Glauber dynamics of the three-state Potts model on the honeycomb lattice

Every site of the honeycomb lattice (each site has 3 neighbours) has a colour a, b or c. A configuration's weight has a factor 1/3 per bond with equal colours and 2 per a. At rate 1 each site is redrawn given the rest. Bound the generator's least nonzero decay rate Δ, for all large periodic systems whose sides are multiples of 6 cells.

All bounds and ranges are rounded outwards (lower limits down, upper ones up). The percentage width comes from the printed bounds.

Dobrushin's bound. A one-site difference between two coupled copies heals at rate 1. It spreads to a neighbour no faster than its influence, the total variation by which it changes that neighbour's law. So Δ ≥ 1 − Σ influence. Throughout, outside neighbours are treated as independent, even if shared or adjacent, which only adds cases. A site's law, as one neighbour (the partner) changes, with one row for each value of its odds, up to symmetry:
other neighbours | odds a:b:c without the partner | odds if the partner is a, b, c | influence
aa | 2:9:9 | 2:27:27, 2:3:9, 2:9:3 | 3/7
ab | 2:1:3 | 2:3:9, 6:1:9, 2:1:1 | 11/28
bc | 6:1:1 | 2:1:1, 18:1:3, 18:3:1 | 7/22
bb | 18:1:9 | 6:1:9, 54:1:27, 18:1:3 | 39/88
Here 1 − (3·39/88) is −29/88, so it fails.

Pairs. Minus the generator is a sum H of projectors hₓ = 1 − (conditional average over site x), which commute unless adjacent, so H² ≥ H + Σ{h,h′} over bonds. Also {h,h′} ≥ −c(h + h′), with c the two sites' maximal correlation given the rest. The largest distinct values:
their odds without each other | joint weights | c²
2:9:9, 2:9:9 | [[4,54,54], [54,81,243], [54,243,81]] | 9/49
2:9:9, 2:1:3 | [[4,6,18], [54,9,81], [54,27,27]] | 0.1134
2:1:3, 2:1:3 | [[4,6,18], [6,1,9], [18,9,9]] | 0.1446
2:1:3, 18:1:9 | [[36,6,54], [54,1,27], [162,9,27]] | 0.1613
18:1:9, 18:1:9 | [[324,54,486], [54,1,27], [486,27,81]] | 0.1905
18:1:9, 6:1:1 | [[108,54,54], [18,1,3], [162,27,9]] | 0.1217
So c ≤ 0.4365. Then 1 − (3·0.4365) is about −0.31, so it fails.

Clusters. A semidefinite program shares the products in H² among the bonds and the connected sets of k sites, so that each set's Σb{h,h′} + Σah is ≥ 0 for every boundary. Then Δ ≥ 1 − Σa, summed over the sets that contain a site.
k | shapes | boundary cases | Δ ≥ (each a constant) | Δ ≥ (each a depends on the neighbours) | unknowns in the latter | seconds
2 | 1 | 21 | fails (≈ −0.31) | fails (≈ −0.14) | 18 | 0.04
3 | 1 | 84 | fails (≈ −0.15) | 0.00498 | 56 | 0.9
Without the positive products of non-neighbours, k = 3 gives none.

Upper bound. Δ ≤ ⟨H²⟩/⟨H⟩ for any test function. Take Σεₓuₓ, with u = 1, 0, 0 on a, b, c and ε alternating in sign. With dₓ = hₓuₓ, the ratio is 1 + 2Σ_bonds Re(ε*ε′)⟨dd′⟩/Σ_sites |ε|²⟨d²⟩. Each average lies between its extremes over all boundary conditions of a surrounding patch:
patch | ⟨d²⟩ | ⟨dd′⟩ | Δ ≤
6 sites (0.01 s) | 0.105 to 0.2 | 0.0258 to 0.0652 | 0.613
10 sites (0.04 s) | 0.124 to 0.187 | 0.0315 to 0.0597 | 0.495
12 sites (0.2 s) | 0.132 to 0.186 | 0.0345 to 0.0555 | 0.444
Per cell, the last is 1 + (−6·0.0345)/(2·0.186). So 0.00498 ≤ Δ ≤ 0.444, a width of 99% of the upper bound.